The ground-state spin of Fe₈ as a sulfide-bridged singly bridged double cubane

Sites 1, 2, 3, 6, 7, 8 are Fe²⁺ (s = 2); sites 4, 5 are Fe³⁺ (s = 5/2). H = Σ J Sᵢ·Sⱼ over 13 bonds (model values, cm⁻¹):
J = 250 on 1–4, 2–4, 3–4, 5–6, 5–7, 5–8
J = 200 on 4–5
J = 50 on 1–2, 1–3, 2–3, 6–7, 6–8, 7–8
Without diagonalizing, which total spin from 0 to 17 has the least energy E(S)? M is the total Sᶻ.

Bounds, including those in the coupled state's steps, are rounded outwards (lower ones down, upper ones up) unless marked “about”. Differences and the percentage come from the printed bounds.

Lieb–Mattis fails on the loop 1–2–3–1, with its 3 antiferromagnetic bonds. A best collinear state turns 4, 6, 7, 8 down and frustrates 1–2, 1–3, 2–3, 6–7, 6–8, 7–8, for an energy −9950 + 2×1200 = −7550 and |M| = 0.

S(A) sums the spins on the sites A, and a ⊗ b → c gives the sizes of two spins and of their sum. In a coupled state Sᵢ acts as gᵢS(A) (projection theorem), with g = 1 at first. Joining A to B adds the energy K times the product S(A)·S(B), where K = Σ J gᵢgⱼ over the bonds between them:
  Align S(1,2,3,5) to 17/2: g = 4/17 for s = 2 and 5/17 for s = 5/2, inner bonds 3×50×4 = 600.
  Align S(4,6,7,8) to 17/2: g = 4/17 for s = 2 and 5/17 for s = 5/2, inner bonds 3×50×4 = 600.
  S(1,2,3,5) with S(4,6,7,8), 17/2 ⊗ 17/2 → 0: product (0 − 80.75 − 80.75)/2 = −80.75, K = 6×250×(4/17)×(5/17) + 200×(5/17)×(5/17) = 35000/289, energy < −9779.4.
So min E ≤ 2×600 − 9779.4 = −8579.4, with S = 0. A matrix-product state certifies E(0) ≤ −8678.3. Any sector with a lower bound above that is out.

Split H − 675M into solvable pieces, whose minima add up to a lower bound. M′ is a piece's own M:
  100 S₄·S(1,2,3) − 450M′ is least at 5/2 ⊗ 6 → 7/2: 100×(−17.5) − 450×(7/2) = −3325; likewise S₅·S(6,7,8)
  100 S₄·S(1,2,3,5) is least at 5/2 ⊗ 17/2 → 6: 100×(−23.75) = −2375; likewise S₅·S(4,6,7,8)
  25 S(1,2,3,4)² − 225M′ is least at spin 7/2: 25×15.75 − 225×(7/2) = −393.75; likewise S(5,6,7,8)²
Bonds in several pieces get their full J: 2×100 + 50 = 250 on 1–4; 2×100 = 200 on 4–5 (and bonds equivalent by symmetry). The pieces' fields total 450 + 225 = 675 on every site. Subtract the squares' s(s+1) terms, 1337.5. The sum is −2×3325 − 2×2375 − 2×393.75 − 1337.5 = −13525, so at M = S, E(S) ≥ −13525 + 675S. That reaches −8678.3 at S ≈ 7.18, and excludes S ≥ 8.

A moment bound minimizes ⟨H⟩ requiring only ⟨O†O⟩ ≥ 0 for spin polynomials O of a given degree (at degree 3, scalars and vectors on connected sites), and that S² acts as S(S+1) in the moments used. Optimality adds two facts about a sector's lowest state: ⟨[H, Sᵢ·Sⱼ×Sₖ]⟩ = 0, and ⟨[O, [H, O]]⟩ ≥ 0 for O = Σ c Sᵢ·Sⱼ. Certified bounds on E(S) (costs are for S = 0), with a dash where one wasn't run:
S | multiplets | degree 1 (5 moments, <0.1 s) ≥ | degree 2 (37, <0.1 s) ≥ | + optimality (37, <0.1 s) ≥ | + degree 3 (111, 0.4 s) ≥ | trial ≤
0 | 1325 | −10818.6 | −8679.2 | −8679.2 | −8678.4 | −8678.3
1 | 3785 | −10786.0 | −8650.4 | −8650.2 | −8648.7 | −8648.4
2 | 5720 | −10720.0 | −8591.8 | – | – | –
3 | 6910 | −10618.2 | −8500.9 | – | – | –
4 | 7285 | −10477.0 | −8373.6 | – | – | –
5 | 6925 | −10290.7 | −8203.1 | – | – | –
6 | 6025 | −10050.3 | −7977.4 | – | – | –
7 | 4831 | −9741.2 | −7663.6 | – | – | –
The spins not listed are already excluded.

Degree 1 removes none; degree 2 removes S = 1 to 7. E(0) is enclosed to 0.1 cm⁻¹ (0.0012% of 8678.3). So the ground state has S = 0, as the collinear state suggests. The lowest level of another spin lies between −8648.7 + 8678.3 = 29.6 and −8648.4 + 8678.4 = 30 cm⁻¹ higher. In H − hM, no higher spin crosses before h = 29.6 cm⁻¹, about 32 T at g = 2 (0.9337 cm⁻¹ per tesla).

Uncertified, symmetrized ⟨Sᵢ·Sⱼ⟩ at S = 0 in the last relaxation (trial state in brackets), for one bond of each symmetry class: 4.00 (4.00) on 1–2, −5.76 (−5.76) on 1–4, −6.21 (−6.21) on 4–5.